Random isotopes in a harmonic ABB chain: the zero-point energy

Atoms of mass 1 on the infinite ABB chain (the pattern A, B, B repeats) have one displacement x each. An A site (1/3 of all) has 2 AB bonds, and a B site has 1 AB bond and 1 BB bond. A bond costs ½K(x_i − x_j)², with K = 1 (AB) and 3 (BB). Independently, with probability 3/4, each A atom has its mass multiplied by 1/2.
Bound the quantum ground-state energy per atom, e, with ħ = 1.

Bounds and ranges, including those in percent, are rounded outwards (lower ends down, upper ends up). Gaps and other percentages come from the printed bounds.

Let ξ = 1 or 2 be the factor on an A atom's inverse mass, so that ξ_k = ⟨ξᵏ⟩ = 7/4, 13/4, 25/4, 49/4. With D the force-constant matrix in mass-weighted coordinates, e = ½ tr √D per atom. This is 0.797307 to 0.797362 if every ξ = 1, and 0.888408 to 0.888468 if every ξ = 2. It is jointly concave in the ξ's and, as a trace norm, jointly convex in their square roots. By Jensen's inequality, the uniform crystal with ξ = 7/4 gives e ≤ 0.86815, and that with ξ = 1.717 ≤ ⟨√ξ⟩² gives e ≥ 0.86530. With Φ the force constants, D has the spectrum of D′ = √Φ M⁻¹ √Φ, which is linear in the ξ's. Raising one ξ lowers D′^(−1/2), and with it the slope of e in any other, so e is also concave in the probability. Two pure domains thus give e ≥ 1/4 × 0.797307 + 3/4 × 0.888408 ≥ 0.86563.

At most μ₀ = 1 mode per atom can have ω > 0. The moments μ_k = tr Dᵏ per atom are sums over closed walks on the atoms. Staying has the weight 2/m on A and 4/m on B, and stepping along a bond −K/m. Using one A atom j times brings a factor ξ_j:
μ₁ = 8/3 + (2/3)ξ₁ = 23/6
μ₂ = 50/3 + (4/3)ξ₁ + (4/3)ξ₂ = 70/3
μ₃ = 344/3 + 8ξ₁ + 4ξ₂ + (8/3)ξ₃ = 475/3
μ₄ = 2402/3 + (200/3)ξ₁ + 24ξ₂ + (32/3)ξ₃ + (16/3)ξ₄ = 3382/3

Now 2e sums ω over the modes, and μ_k sums ω²ᵏ. By Hölder's inequality, e ≤ ½√(μ₀μ₁) ≤ 0.9790 and e ≥ ½√(μ₁³/μ₂) ≥ 0.7768. Polynomials that are nonnegative for ω ≥ 0 and have no odd power beyond ω, summed over the modes, do better:
(ω − 1)²(ω − 2.5)²(ω² + 7ω + 14.75) = ω⁶ − 17ω⁴ + 138.1875ω² − 214.375ω + 92.1875 ≥ 0, so 428.75e ≤ 92.1875μ₀ + 138.1875μ₁ − 17μ₂ + μ₃, or e ≤ 0.8947.
ω(ω − 2)²(ω − 2.5)²(404ω³ + 3636ω² + 11821ω + 14580) = 404ω⁸ − 8682ω⁶ + 72845.25ω⁴ − 360575ω² + 364500ω ≥ 0, so 729000e ≥ 360575μ₁ − 72845.25μ₂ + 8682μ₃ − 404μ₄, or e ≥ 0.8253.

Such polynomials with n double roots need the moments up to μ_2n, and the best roots are Gauss nodes. The moments are exact, from an expansion in the fluctuations of ξ with the listed number of terms.
n | μ_2n/μ_(2n−1) | terms | e ≥ | e ≤ | gap/upper bound | seconds from n − 1 to n
2 | 7.12 | 18 | 0.831 | 0.893 | 6.9% | 0.002
3 | 7.42 | 30 | 0.8487 | 0.8758 | 3.1% | 0.002
4 | 7.53 | 48 | 0.8556 | 0.8722 | 1.9% | 0.002
5 | 7.59 | 78 | 0.8592 | 0.8701 | 1.3% | 0.002
6 | 7.62 | 112 | 0.8607 | 0.8684 | 0.89% | 0.003
8 | 7.67 | 224 | 0.8630 | 0.8674 | 0.51% | 0.003
10 | 7.72 | 412 | 0.86378 | 0.86664 | 0.33% | 0.005
12 | 7.75 | 760 | 0.86445 | 0.86638 | 0.22% | 0.006
14 | 7.78 | 1336 | 0.86473 | 0.86618 | 0.17% | 0.009
16 | 7.81 | 2256 | 0.86495 | 0.86608 | 0.13% | 0.01
The moments haven't caught up with the lower bound from uniform crystals, and 0.86563 ≤ e ≤ 0.86608.

The random mixture lies at most 0.052% above two pure domains. At other probabilities, with n = 15 or the domains for the lower bound:
probability | μ₁ | μ₂ | e ≥ | e ≤ | excess over domains
0.1 | 3.4 | 298/15 | 0.80641 (domains) | 0.80690 | at most 0.060%
0.25 | 3.5 | 62/3 | 0.82008 (domains) | 0.82058 | at most 0.061%
0.5 | 11/3 | 22 | 0.84285 (domains) | 0.84336 | at most 0.060%
0.9 | 59/15 | 362/15 | 0.87929 (domains) | 0.87978 | at most 0.055%